Landau levels with both Rashba and Dresselhaus coupling

An electron in the continuum plane has H = ½π² + 0.4(σ_xπ_y − σ_yπ_x) + 0.8(σ_xπ_x − σ_yπ_y) − ½σ_z, with π = p + (−y, x) for a field B = 2, Pauli matrices σ and ħ = m = e = 1. With n the Landau index, the parity (−1)ⁿσ_z is conserved. Enclose E, the lowest Landau level of parity +1.

Bounds, including intermediate ones, are rounded outwards (lower ones down, upper ones up). Relative gaps and percentages come from the printed numbers.

The state (n, σ_z) has energy 2(n + ½) − ½σ_z. The Rashba term joins (n, ↑) to (n + 1, ↓), with the squared element 2·2·0.4²(n + 1) = 0.64(n + 1). The Dresselhaus term joins (n, ↓) to (n + 1, ↑), with 2.56(n + 1). The sector is a chain with energies aᵢ and bonds bᵢ from i to i + 1:
i | n, spin | aᵢ | bᵢ²
0 | 0, ↑ | 0.5 | 0.64
1 | 1, ↓ | 3.5 | 5.12
2 | 2, ↑ | 4.5 | 1.92
3 | 3, ↓ | 7.5 | 10.24
4 | 4, ↑ | 8.5 | 3.2
5 | 5, ↓ | 11.5 | 15.36
6 | 6, ↑ | 12.5 | 4.48
7 | 7, ↓ | 15.5 | 20.48

Completing the square on the lowering operator leaves 1 − 0.5 − 0.32 = 0.18 for ↑ and 1 + 0.5 − 1.28 = 0.22 for ↓, so H ≥ 0.18.

Cutting the chain gives upper bounds. For lower bounds, Cauchy–Schwarz trades each bond b of the tail for shifts −w and −b²/w of its two sites. If the tail then stays above ε, there are at most as many levels below ε as negative pivots dᵢ = aᵢ − ε − bᵢ²/dᵢ₊₁.

Keep 3 sites, with w alternating between 0.32 and 1.3 from b₂ on. Site 3 becomes 7.5 − 1.3 − 1.92/0.32 ≥ 0.200, and site 4 becomes 8.5 − 0.32 − 10.24/1.3 ≥ 0.303. Every two sites these rise by 0 and 0.062. At ε = 0.185:
  d₂ = 4.315 − 0.32 ≈ 3.995
  d₁ = 3.315 − 5.12/3.995 ≈ 2.0334
  d₀ = 0.315 − 0.64/2.0334 ≈ 0.00026
With no negative pivots, E ≥ 0.185. The plain cut at ε = 0.198 has
  d₂ = 4.302
  d₁ = 3.302 − 5.12/4.302 ≈ 2.11186
  d₀ = 0.302 − 0.64/2.11186 ≈ −0.0011
With one negative pivot, E ≤ 0.198.

Keep 6 sites, with w alternating between 1.3 and 0.32 from b₅ on. Site 6 becomes 12.5 − 0.32 − 15.36/1.3 ≥ 0.364615, and site 7 becomes 15.5 − 1.3 − 4.48/0.32 ≥ 0.200000. Every two sites these rise by 0.062 and 0. At ε = 0.185286:
  d₅ = 11.314714 − 1.3 ≈ 10.01471
  d₄ = 8.314714 − 3.2/10.01471 ≈ 7.995184
  d₃ = 7.314714 − 10.24/7.995184 ≈ 6.033943
  d₂ = 4.314714 − 1.92/6.033943 ≈ 3.99651411
  d₁ = 3.314714 − 5.12/3.99651411 ≈ 2.033597542
  d₀ = 0.314714 − 0.64/2.033597542 ≈ 0.00000080
With no negative pivots, E ≥ 0.185286. The plain cut at ε = 0.185300 has
  d₅ = 11.3147
  d₄ = 8.3147 − 3.2/11.3147 ≈ 8.031882
  d₃ = 7.3147 − 10.24/8.031882 ≈ 6.0397809
  d₂ = 4.3147 − 1.92/6.0397809 ≈ 3.99680767
  d₁ = 3.3147 − 5.12/3.99680767 ≈ 2.03367764
  d₀ = 0.3147 − 0.64/2.03367764 ≈ −0.00000081
With one negative pivot, E ≤ 0.185300.

In exact arithmetic, with gaps relative to the cyclotron energy 2:
sites | first w | lower | upper | relative gap | seconds
1 | 0.32 | 0.17 | 0.51 | 0.17 | 0.03
2 | 1.3 | 0.18 | 0.31 | 0.065 | 0.03
3 | 0.32 | 0.185 | 0.198 | 0.0065 | 0.03
4 | 1.3 | 0.1852 | 0.1876 | 0.0012 | 0.04
5 | 0.32 | 0.18528 | 0.18540 | 6.0e-5 | 0.04
6 | 1.3 | 0.185286 | 0.185300 | 7.0e-6 | 0.03
8 | 1.3 | 0.185286873 | 0.185286906 | 1.7e-8 | 0.03

The eigenstate's weights on sites 0 to 5 are about 0.8282, 0.1281, 0.0411, 0.0022, 3.5e-4 and 1.1e-5 (uncertified). They give ⟨σ_z⟩ ≈ 0.739. Second-order perturbation theory from site 0 gives 0.5 − 0.64/3 ≈ 0.287, which is above the best upper bound by 5.1% of 2.

The first three levels of each parity:
parity | level | lower | upper
+1 | 1 | 0.18528 | 0.18529
+1 | 2 | 1.75892 | 1.75893
+1 | 3 | 4.34851 | 4.34852
−1 | 1 | 0.20459 | 0.20460
−1 | 2 | 2.62764 | 2.62765
−1 | 3 | 3.98227 | 3.98228
The ground level has parity +1, and the first gap lies between 0.01930 and 0.01932, against 1 without spin–orbit coupling.